Bound states of a network with six attractive vertices and three leads

The wires are AB, AD, BC, CE, EF, FG, GH, GI, IJ, IK, KL, KM, KN of length 1; DH, MN of length 2. Half-infinite leads start at F, J and K. A continuous ψ has the energy ∫ψ′² + Σαψ(vertex)², with α = −1 at B, C, E and G; α = −1/2 at J and M; α = 0 at F; α = 1 at D, H and L; α = 2 at A, I, K and N. Count the levels λ = −κ² below the continuum, and bound them.

Bounds on λ and κ are rounded outwards (lower ones down, upper ones up), and for the supersolution κ coth κℓ is rounded down and κ/sinh κℓ up. Percentages come from the printed bounds, and are rounded up.

For given vertex values, named after the vertices, the least energy is approached with ψ linear on the wires and nearly constant on the leads:

4A² + B² + C² + 5D²/2 + E² + 2F² + 2G² + 5H²/2 + 5I² + J²/2 + 6K² + 2L² + M² + 7N²/2 − 2AB − 2AD − 2BC − 2CE − DH − 2EF − 2FG − 2GH − 2GI − 2IJ − 2IK − 2KL − 2KM − 2KN − MN
= (1/2)(J − 2I)² + 2(L − K/2)² + 4(A − B/4 − D/4)² + (3/4)(B − 4C/3 − D/3)² − (1/3)(C + D + 3E)² + (5/2)(D + 2E/5 − H/5)² + (18/5)(E − 5F/18 + H/18)² + (31/18)(F − 18G/31 + H/31)² + (74/31)(H − 15G/37)² + (38/37)(G − 37I/38)² + (77/38)(I − 38K/77)² + (771/154)(K − 154M/771 − 154N/771)² + (617/771)(M − 1079N/1234)² + (6635/2468)N².

With one negative square, there is exactly one negative level.

Cutting every wire at its midpoint lowers all levels, and forcing ψ = 0 at a vertex's neighbours raises the lowest. Either way, each attractive vertex is left at the centre of a star, whose κ solves one equation.

vertex | cut star | pinned star
B, C, E | κ[2 tanh(κ/2)] = 1, κ ≤ 1.044 | unbound: Σ1/ℓ = 2 ≥ 1
G | κ[3 tanh(κ/2)] = 1, κ ≤ 0.84 | unbound: Σ1/ℓ = 3 ≥ 1
J | κ[1 + tanh(κ/2)] = 1/2, κ ≤ 0.416 | unbound: Σ1/ℓ = 1 ≥ 1/2
M | κ[tanh(κ/2) + tanh(κ)] = 1/2, κ ≤ 0.602 | unbound: Σ1/ℓ = 3/2 ≥ 1/2

So λ₁ ≥ −1.09. No pinned star binds, though the network does.

For given vertex values, the least energy plus κ²∫ψ² is a quadratic form. Its matrix Q has the diagonal α + κ×(leads) + Σκ coth κℓ and the off-diagonals −κ/sinh κℓ. At κ = 0.8, (κ coth κℓ, κ/sinh κℓ) is (1.204, 0.901) for ℓ = 1; (0.867, 0.337) for ℓ = 2. Rounded down and applied to (18, 82, 110, 6, 89, 29, 13, 5, 3, 2, 1, 1, 1, 1), Q gives

A: 4.408×18 − 0.901×(82 + 6) = 0.056
B: 1.408×82 − 0.901×(18 + 110) = 0.128
C: 1.408×110 − 0.901×(82 + 89) = 0.809
D: 3.071×6 − 0.901×18 − 0.337×5 = 0.523
E: 1.408×89 − 0.901×(110 + 29) = 0.073
F: 3.208×29 − 0.901×(89 + 13) = 1.13
G: 2.612×13 − 0.901×(29 + 5 + 3) = 0.619
H: 3.071×5 − 0.337×6 − 0.901×13 = 1.62
I: 5.612×3 − 0.901×(13 + 2 + 1) = 2.42
J: 1.504×2 − 0.901×3 = 0.305
K: 7.616×1 − 0.901×(3 + 1 + 1 + 1) = 2.21
L: 2.204×1 − 0.901×1 = 1.303
M: 1.571×1 − 0.901×1 − 0.337×1 = 0.333
N: 4.071×1 − 0.901×1 − 0.337×1 = 2.833

Such a positive vector with no negative row (a supersolution) makes Q positive semidefinite, so λ₁ ≥ −0.64. In general Q has one negative pivot for each level below −κ². Take the pivots from A to N.

At κ = 0.795 they are 4.40, 1.22, 0.738, 2.83, 0.292, 0.414, 0.643, 1.35, 2.77, 1.20, 7.24, 2.09, 1.45, 3.80, and at 0.794 the negative one is I's −44, so −0.6321 ≤ λ₁ ≤ −0.6304.

Against that upper bound, κ² of the deepest cut star overstates the binding energy by at most 73%, and the supersolution, with κ set just above the numerical ground state's, overstates it by at most 1.6%.

With R the inverse of the zero-energy form's matrix, changing one α by −1/Rᵥᵥ makes that form singular, and a level passes through zero.

vertex | α | Rᵥᵥ | the count becomes
A | 2 | 467/1327 | 2 for α < −393/467 ≈ −0.842
B | −1 | 1.068 | 2 for α < about −1.94
C | −1 | −0.1363 | 0 for α ≥ about 6.34
D | 1 | 0.4741 | 2 for α < about −1.11
E | −1 | 0.3519 | 2 for α < about −3.84
F | 0 | 1.068 | 2 for α < about −0.936
G | −1 | 1.511 | 2 for α < about −1.66
H | 1 | 0.6673 | 2 for α < about −0.499
I | 2 | 0.5670 | 2 for α < about 0.236
J | −1/2 | 4.268 | 2 for α < about −0.734
K | 2 | 0.3017 | 2 for α < about −1.31
L | 1 | 0.5754 | 2 for α < about −0.738
M | −1/2 | 1.534 | 2 for α < about −1.15
N | 2 | 0.3720 | 2 for α < about −0.688